Free energy of the three-state Potts antiferromagnet on the king's-move lattice

The infinite king's-move lattice has a site at each integer (x,y). Bonds join sites that differ by (1,0), (0,1), (1,−1) or (1,1). Each site has one of the colours a, b, c, and δᵢⱼ is 1 for equal colours and 0 otherwise. The Boltzmann weight has a factor (1/3)^δᵢⱼ for each bond. Bound κ = lim Z^(1/N), where Z sums these weights on a rectangle of N sites with free boundaries. The free energy per site is −kT ln κ.

Bounds are rounded outwards (lower ones down, upper ones up), and the gaps between them come from the printed numbers.

Let λₙ and μₙ be the growth factors of Z per row on an open strip and on a cylinder, with rows of n sites. Building Z column by column instead uses a matrix S that is symmetric, because the weights are mirror symmetric. Rayleigh's principle for S, with half of a strip as trial vector, gives κ^(n−m) ≥ λₙ/λₘ for odd m < n, and tr Sⁿ gives κⁿ ≤ μₙ for even n (Calkin–Wilf).

Each growth factor is the top eigenvalue of a transfer matrix T. Rows equivalent under spatial symmetry or any permutation of the states form one class. Entry (i, j) sums the weights of all rows of class j that can follow one of class i.

Strip of 1, on a alone: λ₁ = 7/3.
Strip of 2, on aa, ab: 243T = [163 594; 99 378], so λ₂ = (541 + √281449)/486 ≈ 2.2048.
Cylinder of 2, joined both ways round, on aa, ab: 6561T = [1459 14094; 783 6642], so μ₂ = (8101 + √71005897)/13122 ≈ 1.2595.
Strip of 3, on aaa, aab, aba, abc: 19683T = [4375 29268 41310 10206; 2439 15984 17010 13122; 2295 11340 14094 10206; 567 8748 10206 13122] maps (44, 24, 19, 15) to (1832912, 1010952, 794016, 625644), so 1832912/44 ≤ 19683λ₃ ≤ 1010952/24. Numerically, λ₃ ≈ 2.1277.
Cylinder of 3, on aaa, aab, abc: 531441T = [39367 1103706 118098; 20439 310554 118098; 2187 118098 118098] maps (51, 17, 7) to (21597405, 7148493, 2945889), so 7148493/17 ≤ 531441μ₃ ≤ 21597405/51. Numerically, μ₃ ≈ 0.79203.

Each eigenvalue lies between a Rayleigh quotient and the largest ratio (Tv)ᵢ/vᵢ of a positive vector (Collatz–Wielandt), and what follows uses those enclosures unrounded, or the exact values. The table takes the best m, and gives the least gap so far in ln κ over the estimated entropy, Δ ≈ 0.86 per site.
n | m | κ ≥ | κ ≤ | gap/Δ | time
2 | 1 | 0.9449 | 1.1223 | 20% | <0.01 s
3 | 1 | 0.9549 | – | 19% | <0.01 s
4 | 3 | 0.9681 | 0.9913 | 2.8% | <0.01 s
5 | 3 | 0.9685 | – | 2.7% | <0.01 s
6 | 5 | 0.9691 | 0.9742 | 0.61% | <0.01 s
7 | 5 | 0.9691 | – | 0.61% | <0.01 s
8 | 7 | 0.9691 | 0.9706 | 0.18% | 0.07 s
9 | 7 | 0.9691 | – | 0.18% | 0.06 s
10 | 9 | 0.96919 | 0.96960 | 0.049% | 0.7 s
11 | 9 | 0.96919 | – | 0.049% | 0.6 s
12 | 11 | 0.96920 | 0.96933 | 0.016% | 11 s

Parity matters here: μ₃^(1/3) = 0.925 is below κ.

Altogether −0.03129 ≤ ln κ ≤ −0.03115. With all weights raised to the powers 1 ∓ 0.05, μ₁₂ gives κ ≤ 1.01400 and κ ≤ 0.92747. As ln κ is convex in that power, chords to κ ≥ 0.96920 bound its slope, the mean log weight per site: −0.904 ≤ ⟨ln w⟩ ≤ −0.880. So the entropy has 0.848 ≤ ln κ − ⟨ln w⟩ ≤ 0.873.